Order of two Bloch levels at k = (1, 0) in a centred rectangular lattice with plane group c2mm

A particle in the infinite continuum has H = −∇² + V, with

V = 2.5 C₁
C₁ = cos x cos y

The coordinates are the phases bᵢ·r of the conventional cell's reciprocal basis, so ∇² = ∂x² + 1.5∂y², with energies in units of ħ²b₁²/2m. Reciprocal vectors G = (h, j) have integer entries with h + j even, and |G|² = h² + 1.5j².

At Bloch vector k = (1, 0), sector A is even under (x, y) → (−x, y) and (x, −y). Sector B is odd under (−x, −y) and (−x, y). Bound their lowest levels, E_A and E_B, and Δ = E_B − E_A.

Bounds are rounded outwards (lower ones down, upper ones up). Percentages and bounds on Δ come from the printed numbers.

Term by term, V ≥ v = −(2.5×1) = −2.5.

Sector A has symmetrized waves of kinetic energy 1, 1.5, 5.5, …, of which four are needed.

function | kinetic energy t | mean square
f₁ = cos x | 1 | 1/2
f₂ = cos y | 1.5 | 1/2
f₃ = cos 2x cos y | 5.5 | 1/4
f₄ = cos x cos 2y | 7 | 1/4

C₁f₁ = (1/2) f₂ + (1/2) f₃
Vf₁ = 1.25 f₂ + 1.25 f₃
C₁f₂ = (1/2) f₁ + (1/2) f₄
Vf₂ = 1.25 f₁ + 1.25 f₄

So f₁ has energy θ = 1, and squared couplings (after normalization) w₂ = 1.25² = 1.5625 and w₃ = 1.25²/2 = 0.78125. Orthogonal to f₁ and f₂, H ≥ t + v ≥ 5.5 − 2.5 = 3. So E = −0.24 is a lower bound if the Schur complement of H − E on f₁ and f₂ is nonnegative. Each other function lowers that by at most the product of its couplings over t + v − E, which leaves 1/2 × [[a, b], [b, c]], with
a = 1.24 − 0.78125/3.24 ≥ 0.998
c = 1.74 − 0.78125/4.74 ≥ 1.575
b = 1.25
As a > 0 and ac ≥ b², E_A ≥ −0.24. From above, f₁ + u f₂ has energy (1 + 2.5 u + 1.5 u²)/(1 + u²), and u = −0.82 gives E_A ≤ −0.02.

Sector B starts at t = 1, 5.5, 7, …, of which five are needed.

function | t | mean square
g₁ = sin x | 1 | 1/2
g₂ = sin 2x cos y | 5.5 | 1/4
g₃ = sin x cos 2y | 7 | 1/4
g₄ = sin 3x | 9 | 1/2
g₅ = sin 3x cos 2y | 15 | 1/4

C₁g₁ = (1/2) g₂
Vg₁ = 1.25 g₂
C₁g₂ = (1/4) g₁ + (1/4) g₃ + (1/4) g₄ + (1/4) g₅
Vg₂ = 0.625 g₁ + 0.625 g₃ + 0.625 g₄ + 0.625 g₅

Here θ = 1, and w₂ = 1.25²/2 = 0.78125. Keeping g₁ and g₂, with E = 0.822 below 7 − 2.5:
a = 0.178
c = 2.339 − 0.1953125/3.678 − 0.390625/5.678 − 0.1953125/11.678 ≥ 2.2003
b = 0.625
As a > 0 and ac ≥ b², E_B ≥ 0.822. From above, g₁ + u g₂ has energy (1 + 1.25 u + 2.75 u²)/(1 + 0.5 u²), and u = −0.27 gives E_B ≤ 0.833.

So far 0.842 ≤ Δ ≤ 1.073, which already puts A lower. Now let P project on a sector's n functions of least kinetic energy, listed above or not. Ritz's upper bound ignores the rest. Schur's lower bound keeps the couplings to them, but lowers V to −2.5 among them. Aronszajn's lowers W = V + 2.5 ≥ 0 to WP(PWP)⁻¹PW, and also bounds the second level, which Temple's inequality needs.

sector | n | Ritz (upper) | Schur | Aronszajn | Temple | (upper − best lower)/splitting | time
A | 1 | 1.00 | −1.64 | −1.12 | −7.85 | 214% | 3 ms
A | 3 | −0.109 | −0.197 | −0.184 | −0.275 | 7.6% | 3 ms
A | 7 | −0.16661 | −0.16686 | −0.16685 | −0.16810 | 0.024% | 3 ms
A | 16 | −0.16682536 | −0.16682537 | −0.16682537 | −0.16682539 | 1.0×10⁻⁶% | 3 ms
B | 1 | 1.00 | 0.66 | 0.70 | 0.70 | 30% | 3 ms
B | 3 | 0.8304 | 0.8240 | 0.8246 | 0.8204 | 0.58% | 3 ms
B | 7 | 0.8258596 | 0.8258583 | 0.8258583 | 0.8258521 | 0.00013% | 3 ms

Hence 0.99268366 ≤ Δ ≤ 0.99268497, and A is lower. Among all the levels at this k (uncertified), E_A is band 1 and E_B is band 2.

First-order perturbation theory gives Δ = 0, missing the splitting. Second order gives 1 − 1.5625/0.5 − 0.78125/4.5 ≈ −2.298611 for A, which is provably too low, by about 215% of |Δ|. For B it gives 1 − 0.78125/4.5 ≈ 0.826389, which is provably too high, by about 0.053% of |Δ|.

Against E_A ≈ −0.1668254, at n = 7 the Ritz value, −0.1666124, is 0.0002130 too high and the Schur bound, −0.1668592, is 0.0000338 too low. The omitted part of the state has mean kinetic energy 18 and mean potential −0.1 (uncertified), where the bound assumes −2.5. Giving every omitted function the least of their kinetic energies, 17.5, makes the Schur bound −0.1668602, which changes its error by under 5%.